Consistent marginals for a spin-½ Heisenberg strip with four sites, one triangle and one square per cell

Each cell n ∈ ℤ has spins aₙ, bₙ, cₙ and dₙ of length ½ (ħ = 1), and

H = Σₙ [aₙ·bₙ + aₙ·cₙ + bₙ·cₙ + 0.75 bₙ·dₙ + cₙ·aₙ₊₁ + dₙ·aₙ₊₁].

Bound the ground-state energy per cell, e, by requiring a cluster's density matrix to look translation invariant.

Gaps and percentages come from the printed, rounded numbers, unless stated otherwise.

On the consecutive sites a₁, b₁, c₁, d₁, a₂, b₂, c₂, d₂ (written a₁…d₂), sharing each term equally among its copies gives

K = (1/2) (a₁·b₁ + a₂·b₂ + a₁·c₁ + a₂·c₂ + b₁·c₁ + b₂·c₂) + (3/8) (b₁·d₁ + b₂·d₂) + c₁·a₂ + d₁·a₂,

whose translates add up to H. The lowest sectors of K begin at −1.932 for total spin 0 (14 multiplets), −1.934933 for 1 (28) and −1.400 for 2 (20). So e ≥ −1.93494 (bounds are verified and rounded outwards). Averaged over translations, the true state has the same reduced density matrix (marginal) on a₁…d₁ and a₂…d₂, and minimizing ⟨K⟩ under that condition raises the bound to −1.92901. To see what matters, each row below requires one more operator to have the same mean on all its copies in the cluster. Each was picked for its gain and simplicity, from up to 13 tried at that step. Any last rows that gained almost nothing are left out.

operator | copies' means in the previous optimal density matrix | e ≥ | part of the full gain so far | lost if only this row is dropped (from unrounded values)
aₙ·bₙ | −0.32, −0.02 | −1.93089 | 68% | 23%
cₙ·dₙ | 0.237, 0.233 | −1.93078 | 70% | 27%
(aₙ·dₙ)(bₙ·cₙ) | 0.031, 0.035 | −1.92994 | 84% | 25%
(aₙ·cₙ)(bₙ·dₙ) | 0.096, 0.093 | −1.92934 | 94% | 12%
bₙ·dₙ | −0.491, −0.503 | −1.92918 | 97% | 3%

The multipliers of these conditions add terms that cancel between translates. Rounded, they give the certificate

K′ = 0.45 a₁·b₁ + 0.55 a₂·b₂ + 0.5 a₁·c₁ + 0.5 a₂·c₂ + 0.5 b₁·c₁ + 0.5 b₂·c₂ + 0.4 b₁·d₁ + 0.35 b₂·d₂ + c₁·a₂ + d₁·a₂ + 1.035 c₁·d₁ − 1.035 c₂·d₂ − 0.54 (a₁·d₁)(b₁·c₁) + 0.54 (a₂·d₂)(b₂·c₂) + 0.255 (a₁·c₁)(b₁·d₁) − 0.255 (a₂·c₂)(b₂·d₂).

The lowest sectors of K′ begin at −1.92932 for total spin 0, −1.92916 for 1 and −1.523 for 2. So e ≥ −1.92932. The last row's −1.92918 uses the multipliers before rounding, and the full −1.92901 uses all the conditions, in separate certificates.

Matrix-product states of bond dimension χ give e ≤ −1.640 (χ = 2), −1.908 (χ = 4), −1.92149 (χ = 8) and −1.92152 (χ = 16 to 32). The best product state found has −1.03265, so the correlation energy is about 0.88887. The table's three lower bounds impose no condition, equal means for the terms of H, and equal marginals. The gap from the third to −1.92152 is given relative to the correlation energy.

best cluster tried of each length | states | no condition | terms of H | marginals | gap | time
a₁…a₂ | 32 | −1.961 | −1.961 | −1.961 | 4.4% | 0.03 s
a₁…b₂ | 64 | −2.162 | −1.958 | −1.958 | 4.1% | 0.05 s
a₁…c₂ | 128 | −2.038 | −1.93086 | −1.93086 | 1.1% | 0.06 s
a₁…d₂ | 256 | −1.93494 | −1.93077 | −1.92901 | 0.84% | 0.09 s
a₁…a₃ | 512 | −1.942 | −1.9251 | −1.9226 | 0.12% | 0.2 s
a₁…b₃ | 1024 | −2.012 | −1.9251 | −1.92204 | 0.059% | 0.5 s
a₁…c₃ | 2048 | −1.995 | −1.92247 | −1.92188 | 0.041% | 1 s
a₁…d₃ | 4096 | −1.9304 | −1.92243 | −1.92188 | 0.041% | 3 s

Hence −1.92188 ≤ e ≤ −1.92152. The lower bound comes from the marginals on a₁…c₃, by a separate certificate that is not printed. On a₁…d₃, operators outside H close 60% of the gap left at −1.92243.

uncertified mean (a selection) | optimum on 8 spins | on 12 | trial state
aₙ·bₙ | −0.022 | −0.052 | −0.055
aₙ·cₙ | −0.099 | −0.045 | −0.040
bₙ·cₙ | −0.482 | −0.499 | −0.500
bₙ·dₙ | −0.499 | −0.483 | −0.481
cₙ·aₙ₊₁ | −0.477 | −0.474 | −0.474
dₙ·aₙ₊₁ | −0.475 | −0.490 | −0.491
cₙ·dₙ | 0.238 | 0.241 | 0.242
(aₙ·dₙ)(bₙ·cₙ) | 0.033 | 0.009 | 0.007

The optimum has entropy under 0.01 bits on a₁…d₂ but 1.98 on a₁…d₁, a drop that no translation-invariant state can have. On a₁…d₃ the drop is 2.0 bits.

With coefficient g on O = aₙ·bₙ + aₙ·cₙ + bₙ·cₙ + cₙ·aₙ₊₁ + dₙ·aₙ₊₁, equal marginals within a₁…c₃ and freshly optimized trial states with χ ≤ 16 give:

g | e ≥ | e ≤ | product state | gap | ⟨O⟩ at the optimum | in the trial state
0.25 | −0.8336 | −0.8297 | −0.3966 | 0.90% | −1.228 | −1.236
0.5 | −1.1679 | −1.1661 | −0.6075 | 0.32% | −1.424 | −1.430
1 | −1.92188 | −1.92152 | −1.03265 | 0.041% | −1.560 | −1.561
1.5 | −2.71284 | −2.71266 | −1.46109 | 0.014% | −1.597 | −1.597
2 | −3.51564 | −3.51550 | −1.89167 | 0.0086% | −1.612 | −1.612